Moment hierarchy for the transverse-field Ising ferromagnet on an eight-coordinated tetragonal net, J = (−1, −0.6), h = 6

Spins 1/2 with Pauli matrices X, Y, Z sit on an infinite eight-coordinated tetragonal net. Its 3D cell has two sites (A1, A2), and A1(0,0,1) is A1 shifted by (0,0,1) cells. Each cell's eight bonds form two symmetry classes:
class 1, J₁ = −1: A1–A1(0,0,1), A1–A1(1,1,1), A2–A2(1,0,1), A2–A2(0,1,1) (making sheets)
class 2, J₂ = −0.6: A1–A2, A1–A2(−1,0,0), A1–A2(0,1,0), A1–A2(−1,1,0) (making sheets)
H = Σ J ZᵢZⱼ − h Σ Xᵢ counts each bond once, with h = 6. Bound the ground-state energy per site, e.

Bounds and proved ranges are rounded outwards (lower ends down, upper ends up), and a tiny safety margin can shift even round values. Gaps and percentages come from the printed numbers.

Let z₁, z₂ be the means of ⟨ZZ⟩ over each class and x that of ⟨X⟩ over the sites. Then e = −2z₁ − 1.2 z₂ − 6x. A site's X term anticommutes with its half of its bonds, of norm 3.2. Their squares add, so e ≥ −√(6² + 3.2²) ≥ −6.8000.

Any state bounds e from above. These repeat a unit along the given cell vectors, perhaps with commuting or disjoint gates on top, so that interval arithmetic can evaluate them on the infinite lattice.
optimized unit | repeated by | e ≤
two unentangled spins | (1,0,0) (0,1,0) (0,0,1) | −6.0125 + 10⁻⁶
two spins with 8 commuting gates exp(−iθSᶻSᶻ), one a bond, in local axes | (1,0,0) (0,1,0) (0,0,1) | −6.1105
one 16-site cluster | (2,0,2) (1,2,1) (1,−1,−1) | −6.0603
one 16-site cluster joined by four 4-site gates | (2,2,2) (1,0,2) (1,−1,−1) | −6.0881

The matrix ⟨P†Q⟩ over any list of operators is positive semidefinite in every state. A ground state averaged over symmetries keeps its energy, so entries can be equated under translations and 16 point operations, and many vanish or coincide by spin symmetries and time reversal. Optimizing over the remaining entries, or moments, is a semidefinite program, whose dual certificate is verified in interval arithmetic. The list is centred on A1, with 1 included, and reach is the sum of an operator's sites' distances from the centre, in bonds. For example, with A1, A1(0,0,1), A2, A1(0,0,−1) as sites 0 to 3, the matrix's real part includes
P \ Q | Z₀ | Z₁ | Z₂ | Z₃ | iY₀
Z₀ | 1 | z₁ | z₂ | z₁ | x
Z₁ | z₁ | 1 | ⟨Z₁Z₂⟩ | ⟨Z₁Z₃⟩ | 0
Z₂ | z₂ | ⟨Z₁Z₂⟩ | 1 | ⟨Z₁Z₂⟩ | 0
Z₃ | z₁ | ⟨Z₁Z₃⟩ | ⟨Z₁Z₂⟩ | 1 | 0
iY₀ | x | 0 | 0 | 0 | 1

rung | operators added (how many) | moments | e ≥ | relative gap to −6.1105 | uncertified z₁, z₂, x | seconds
1 | X, Y, Z to reach 1 (27); H's own bond strings to reach 1 (8) | 44 | −6.2336 | 2.0% | 0.24, 0.21, 0.91 | <0.1
2 | X, Y, Z to reach 2 (123); H's own bond strings to reach 3 (64) | 401 | −6.1423 | 0.52% | 0.16, 0.13, 0.95 | 0.2
3 | other Pauli strings on bonds to reach 1 (64) | 789 | −6.1372 | 0.44% | 0.14, 0.11, 0.95 | 0.6
4 | X, Y, Z to reach 3 (363); H's own bond strings to reach 5 (264) | 2586 | −6.1259 | 0.25% | 0.11, 0.08, 0.97 | 21

Starting from rung 3's −6.1372, each group of operators is either dropped or extended by one shell, and the extensions' gains were used to choose rung 4:
operators | e ≥ if dropped | next reach (how many) | moments | e ≥ if extended
X, Y, Z | −6.2162 | 3 (363) | 1574 | −6.1259
H's own bond strings | −6.1372 | 5 (264) | 1743 | −6.1372
other Pauli strings on bonds | −6.1423 | not run | – | –
Dropping X, Y, Z costs most, 0.079 or 296% of that rung's gap. Of the extensions that were run, that of X, Y, Z gains most, 0.0113 or 42% of that rung's gap.

Rung 4 raises the −6.8000 found by hand to −6.1259, with a separate certificate that isn't printed. So −6.1259 ≤ e ≤ −6.1105, which is 0.0980 to 0.1134 below the unentangled state's −6.0125. Quantum Monte Carlo on 1024 sites at temperature 1/10 gives an uncertified −6.1213 ± 0.0017. Minimizing and maximizing a mean under rung 3 and e ≤ −6.1105 bounds it too.
symmetry-averaged mean | rung 4, uncertified | best trial state | proved range
z₁ | 0.115 | 0.079 | 0.057 to 0.262
z₂ | 0.082 | 0.048 | 0.023 to 0.240
x | 0.966 | 0.982 | 0.884 to 0.990
ZZ on A1–A2(−1,0,−1) (2 steps) | 0.055 | not run | −0.022 to 0.229
ZZ on A1–A1(1,0,0) (2 steps) | 0.038 | not run | −0.037 to 0.216
ZZ on A1–A1(1,0,1) (3 steps) | 0.035 | not run | −0.050 to 0.226
ZZ on A1–A2(1,0,0) (3 steps) | 0.032 | not run | not run

At other values of h, rung 3 and a state with commuting gates, its repeating unit and angles chosen afresh for each row, give these bounds, beside the rung's uncertified means:
h | e ≥ | e ≤ | relative gap | z₁ | z₂ | x | ZZ on A1–A2(−1,0,−1)
0 | −3.2001 | −3.1999 | 0.0063% | 1.00 | 1.00 | 0.00 | 1.00
2 | −3.5170 | −3.5136 | 0.097% | 0.90 | 0.90 | 0.32 | 0.90
4 | −4.4910 | −4.4689 | 0.49% | 0.59 | 0.58 | 0.66 | 0.57
8 | −8.0906 | −8.0838 | 0.084% | 0.07 | 0.05 | 0.99 | 0.02
10 | −10.0704 | −10.0673 | 0.031% | 0.05 | 0.03 | 0.99 | 0.01
14 | −14.0494 | −14.0483 | 0.0078% | 0.04 | 0.02 | 1.00 | 0.01